Spectral gap of a quantum graph with eight vertices and 16 wires

The wires are AC, AD, CD, EF, EG, GH of length 1; BE, BF, DG, FH of length 2; AB, AH, CF, CG, CH, EH of length 3. The Hamiltonian is −d²/dx², with ψ continuous and outgoing slopes that add up to zero at each vertex, so λ₁ = 0. Bound the gap λ₂. How far does it rise when two vertices are merged?

Bounds are rounded outwards (lower ones down, upper ones up). Percentages and ratios come from the printed bounds.

No single cut disconnects the graph, so rearrangement compares it with a ring of the same length 32: λ₂ ≥ π²/256 ≥ 0.0385.

From above, take ψ linear on each wire, with A = −6, B = 10, C = −7, D = −7, E = 6, F = 6, G = −1, H = −1.

wire | ℓ | ∫ψ′² | ∫ψ | ∫ψ²
AB | 3 | 256/3 | 6 | 76
AC | 1 | 1 | −13/2 | 127/3
AD | 1 | 1 | −13/2 | 127/3
AH | 3 | 25/3 | −21/2 | 43
BE | 2 | 8 | 16 | 392/3
BF | 2 | 8 | 16 | 392/3
CD | 1 | 0 | −7 | 49
CF | 3 | 169/3 | −3/2 | 43
CG | 3 | 12 | −12 | 57
CH | 3 | 12 | −12 | 57
DG | 2 | 18 | −8 | 38
EF | 1 | 0 | 6 | 36
EG | 1 | 49 | 5/2 | 31/3
EH | 3 | 49/3 | 15/2 | 31
FH | 2 | 49/2 | 5 | 62/3
GH | 1 | 0 | −1 | 1
all | 32 | 1799/6 | −6 | 808

With its mean removed, λ₂ ≤ (1799/6)/(808 − (−6)²/32) = 7196/19365 ≤ 0.3716.

On all such functions, ∫ψ′² − 0.36∫ψ² has the diagonal (1.707, 0.4933, 1.68, 2.02, 1.993, 1.373, 1.993, 1.06) and the off-diagonals −1.06 for ℓ = 1, −0.62 for ℓ = 2 and −0.5133 for ℓ = 3. Of its pivots 1.71, 0.339, 0.722, −4.58, 1.46, 0.291, 1.78, 1.54, one is negative, so these functions' gap exceeds 0.36. The rest of a general ψ vanishes at the vertices, adds its energy without a cross term, and costs at least π²/9. By Cauchy–Schwarz, 1/λ₂ ≤ 1/0.36 + 9/π², so λ₂ ≥ 0.2710. Dividing the wires into equal elements, the same two arguments give:

length | nodes | lower | upper | width/upper | time
1 | 24 | 0.325 | 0.337 | 3.6% | 2 ms
1/2 | 56 | 0.3266 | 0.3294 | 0.85% | 3 ms
1/4 | 120 | 0.32703 | 0.32772 | 0.21% | 8 ms
1/8 | 248 | 0.32712 | 0.32730 | 0.055% | 40 ms

On a wire of length ℓ, a solution of energy k² is fixed by its end values, which allows an exact count. The number of levels below k² is Σ⌊kℓ/π⌋ plus the number of negative Gaussian pivots of the vertex matrix with diagonal Σ cot kℓ and off-diagonals −1/sin kℓ.

Here every kℓ is below π, so only the pivots count.

k | pivots, A to H | count
0.57197 | 2.81, 0.401, 0.357, −47.2, 2.35, 0.222, 1.21, 0.0050 | 1
0.57198 | 2.81, 0.401, 0.357, −47.2, 2.35, 0.221, 1.20, −0.014 | 2

The count alone gives 0.327149 ≤ λ₂ ≤ 0.327162, and its lower bound is 8.5 times the first one.

Merging is one constraint, so the new gap lies between λ₂ and λ₃. The same count gives λ₃ ≤ 0.4251, and is repeated for seven of the 28 pairs, starting where the trial ψ differs most.

merged | trial ψ at its vertices | new λ₂ ≥ | new λ₂ ≤ | change of midpoint
B with C | 10, −7 | 0.41849 | 0.41850 | +28%
C with F | −7, 6 | 0.40536 | 0.40537 | +24%
A with F | −6, 6 | 0.37538 | 0.37539 | +15%
E with H | 6, −1 | 0.37087 | 0.37088 | +13%
C with H | −7, −1 | 0.34173 | 0.34174 | +4.5%
A with H | −6, −1 | 0.33315 | 0.33316 | +1.8%
A with D | −6, −7 | 0.32958 | 0.32959 | +0.74%

Among these, the largest rise is 28%, for B with C.